The order of the low levels of He₂H₃⁵⁺ (line, R = 1.5 bohr)

Two electrons move in the continuum around fixed nuclei: He(1), H(1), He(2), H(2) and H(3) lie on a line in that order, with spacing R, where R = 1.5. In atomic units Ĥ = h₁ + h₂ + 1/r₁₂, with h = −∇²/2 − 2/r_He(1) − 1/r_H(1) − 2/r_He(2) − 1/r_H(2) − 1/r_H(3). Energies omit the nuclear repulsion, 1/1.5 + 3·2/1.5 + 1/3 + 2/3 + 4/3 + 1/4.5 + 2/4.5 + 2/6 = 8. The point group is C∞v, of whose rotations about the z axis only multiples of 45° are used to sort the states. Levels are numbered 1¹Σ⁺, 2¹Σ⁺, … in each sector. How much of their order can be proved?

Bounds are rounded outwards (lower ones down, upper ones up). Gaps come from the printed numbers.

The states of h below −1.23 are counted by the eigenvalues above 1 of its Birman–Schwinger kernel. Expanding that in 1925 Sturmians, with a bound on the rest, shows that eigenvalue number 24 is at most 0.985, so there are only 23: 9×σ + 5×π + 2×δ. Gaussian orbitals |i⟩ approximate those, and 4×σ + 3×π more allow for correlation. Bounds on their residuals prove h ≥ Σ eᵢ|i⟩⟨i| − 1.23(1 − P), where P projects on all 33. These are the main ones used below, with their radius about the centre of charge, their mean inverse distance from each kind of centre (which shows where they sit) and their e:

orbital | √⟨r²⟩ | ⟨1/r_He(1)⟩ | ⟨1/r_H(1)⟩ | ⟨1/r_He(2)⟩ | ⟨1/r_H(2)⟩ | ⟨1/r_H(3)⟩ | e
1σ | 0.990 | 0.37 | 0.74 | 1.93 | 0.66 | 0.33 | −4.366
2σ | 2.41 | 1.77 | 0.83 | 0.46 | 0.27 | 0.19 | −3.824
3σ | 2.02 | 0.60 | 0.80 | 0.66 | 0.87 | 0.45 | −3.029
4σ | 2.33 | 0.55 | 0.75 | 0.76 | 0.76 | 0.57 | −2.665

Without repulsion a configuration has its bare energy, the sum of its e. A state with an electron outside P is only known to lie above −4.366 − 1.23 = −5.596, a ceiling on every bound from these orbitals. Bazley's projection restores part of the repulsion: by Cauchy–Schwarz, 1/r₁₂ is at least the operator that is (Q r₁₂ Q)⁻¹ on a set Q of configurations and 0 elsewhere, so that replacement lowers every level. Here Q holds all 1089 products, and the true Ĥ in the same space gives upper bounds (32 s). Each gap is relative to the level's distance below the one-electron ion at −4.364.

level | leading configuration (uncertified) | its bare energy | lower | upper | gap
1¹Σ⁺ | 1σ 2σ 60% | −4.366 − 3.824 = −8.190 | −7.890 | −7.865 | 0.71%
1³Σ⁺ | 1σ 2σ 99% | −4.366 − 3.824 = −8.190 | −7.815 | −7.804 | 0.32%
2¹Σ⁺ | (1σ)² 57% | −4.366 − 4.366 = −8.732 | −7.612 | −7.539 | 2.3%
2³Σ⁺ | 1σ 3σ 96% | −4.366 − 3.029 = −7.395 | −6.879 | −6.864 | 0.60%
3¹Σ⁺ | 1σ 3σ 56% | −4.366 − 3.029 = −7.395 | −6.805 | −6.758 | 2.0%
4¹Σ⁺ | (2σ)² 49% | −3.824 − 3.824 = −7.648 | −6.751 | −6.695 | 2.4%
3³Σ⁺ | 1σ 4σ 83% | −4.366 − 2.665 = −7.031 | −6.556 | −6.538 | 0.83%
4³Σ⁺ | 2σ 3σ 75% | −3.824 − 3.029 = −6.853 | −6.497 | −6.482 | 0.71%
5¹Σ⁺ | 1σ 4σ 37% | −4.366 − 2.665 = −7.031 | −6.483 | −6.434 | 2.4%

The same calculation puts every other level at −6.375 or above, so exactly 5·1 + 4·3 = 17 states lie lower, counting each level's spin and spatial degeneracy. The proved order is 1¹Σ⁺ < 1³Σ⁺ < 2¹Σ⁺ < 2³Σ⁺ < 3¹Σ⁺ < 4¹Σ⁺ < 3³Σ⁺ < {4³Σ⁺, 5¹Σ⁺}, with overlapping enclosures in braces. Repulsion puts 1³Σ⁺ below 2¹Σ⁺, although 1σ 2σ starts 0.542 above (1σ)².

Separate Temple–Lehmann bounds with correlated Gaussians narrow 1¹Σ⁺ to [−7.86798, −7.86749], 1³Σ⁺ to [−7.804943, −7.804820] and 2¹Σ⁺ to [−7.54850, −7.54760].

Where one configuration makes up at least half of both a triplet and a singlet of the same symmetry, the best of these enclosures test Hund's rule. The means are those of the pure configuration in each spin:

configuration | levels | ⟨r₁₂⟩ | ⟨1/r₁₂⟩ | singlet − triplet | lower level
1σ 2σ | 1³Σ⁺, 1¹Σ⁺ | 2.83, 2.61 | 0.390, 0.501 | [−0.063160, −0.062547] | singlet
1σ 3σ | 2³Σ⁺, 3¹Σ⁺ | 2.14, 1.88 | 0.554, 0.728 | [0.059, 0.121] | triplet